A ring of 12 squares around 1/3 of a flux quantum

A B C D ·
E F ○ G ·
H I J K L

A flux f = 1/3 threads the hole ○, and the lettered unit squares are field-free, with Neumann walls. Bound the lowest eigenvalue λ₁ of the continuum magnetic Laplacian.

Bounds, including those on the difference between two levels, are rounded outwards (lower ones down, upper ones up). Gaps and that difference come from the printed bounds.

For an upper bound, let ψ have constant modulus, and let its phase change only across the strips from the hole to the outside: C, G and J of length 1; EF of length 2. They add like resistors, to Σ1/length = 7/2, so λ₁ ≤ (2π/3)²/(12×7/2) ≤ 0.105.

From below, split ψ into its means on the squares and a remainder, which costs at least π². That gives 1/λ₁ ≤ 1/a + 1/π², where a is the lowest level of the squares' graph Laplacian, with the phase 2π/3 on IJ. Less 0.0476, that matrix has these Gaussian pivots:

square | neighbours | diagonal | pivot
A | B E | 1.9524 | 1.952
B | A C F | 2.9524 | 2.440
C | B D | 1.9524 | 1.543
D | C G | 1.9524 | 1.304
E | A F H | 2.9524 | 2.290
F | B E I | 2.9524 | 1.649
G | D K | 1.9524 | 1.139
H | E I | 1.9524 | 1.306
I | F H J | 2.9524 | 0.905
J | I K | 1.9524 | 0.847
K | G J L | 2.9524 | 1.050
L | K | 0.9524 | 1.2×10⁻⁵

All 12 are positive, so a > 0.0476 and λ₁ ≥ 0.0473. On Crouzeix–Raviart triangles of diameter h:

h | edges | Liu's bound | linear Ritz | gap/Ritz | time
1 | 82 | 0.0532 | 0.0692 | 23% | 9 ms
1/2 | 308 | 0.0570 | 0.0634 | 10% | 20 ms
1/4 | 1192 | 0.0587 | 0.0613 | 4.2% | 40 ms
1/8 | 4688 | 0.05947 | 0.06048 | 1.7% | 0.1 s

Given Liu's bound on a higher level, Lehmann–Goerisch with quartic elements encloses two.

f | graph bound | given | λ₁ | λ₂ | strips' bound
1/10 | 0.00446 | λ₃ ≥ 0.723 | 0.005644 to 0.005646 | 0.3491 to 0.3492 | π²/1050 ≤ 0.00940
1/5 | 0.0176 | λ₃ ≥ 0.755 | 0.02232 to 0.02233 | 0.3073 to 0.3074 | 2π²/525 ≤ 0.0376
3/10 | 0.0387 | λ₃ ≥ 0.789 | 0.04913 to 0.04914 | 0.2544 to 0.2545 | 3π²/350 ≤ 0.0846
1/3 | 0.0473 | λ₃ ≥ 0.799 | 0.05996 to 0.05997 | 0.2363 to 0.2365 | 2π²/189 ≤ 0.105
2/5 | 0.0655 | λ₃ ≥ 0.814 | 0.08326 to 0.08327 | 0.2019 to 0.2020 | 8π²/525 ≤ 0.151
9/20 | 0.0781 | λ₃ ≥ 0.821 | 0.09965 to 0.09967 | 0.1807 to 0.1808 | 27π²/1400 ≤ 0.191
1/2 | 0.0841 | λ₃ ≥ 0.823 | 0.1076 to 0.1077 | 0.1710 to 0.1711 | π²/42 ≤ 0.235

At f = 1/2 they avoid crossing by 0.0633 to 0.0635, and the lower quartic state has these probabilities, in percent and uncertified:

14.7 11.1  4.7  0.9    ·
15.2 12.8    ○  0.4    ·
15.5 12.5  6.9  2.8  2.5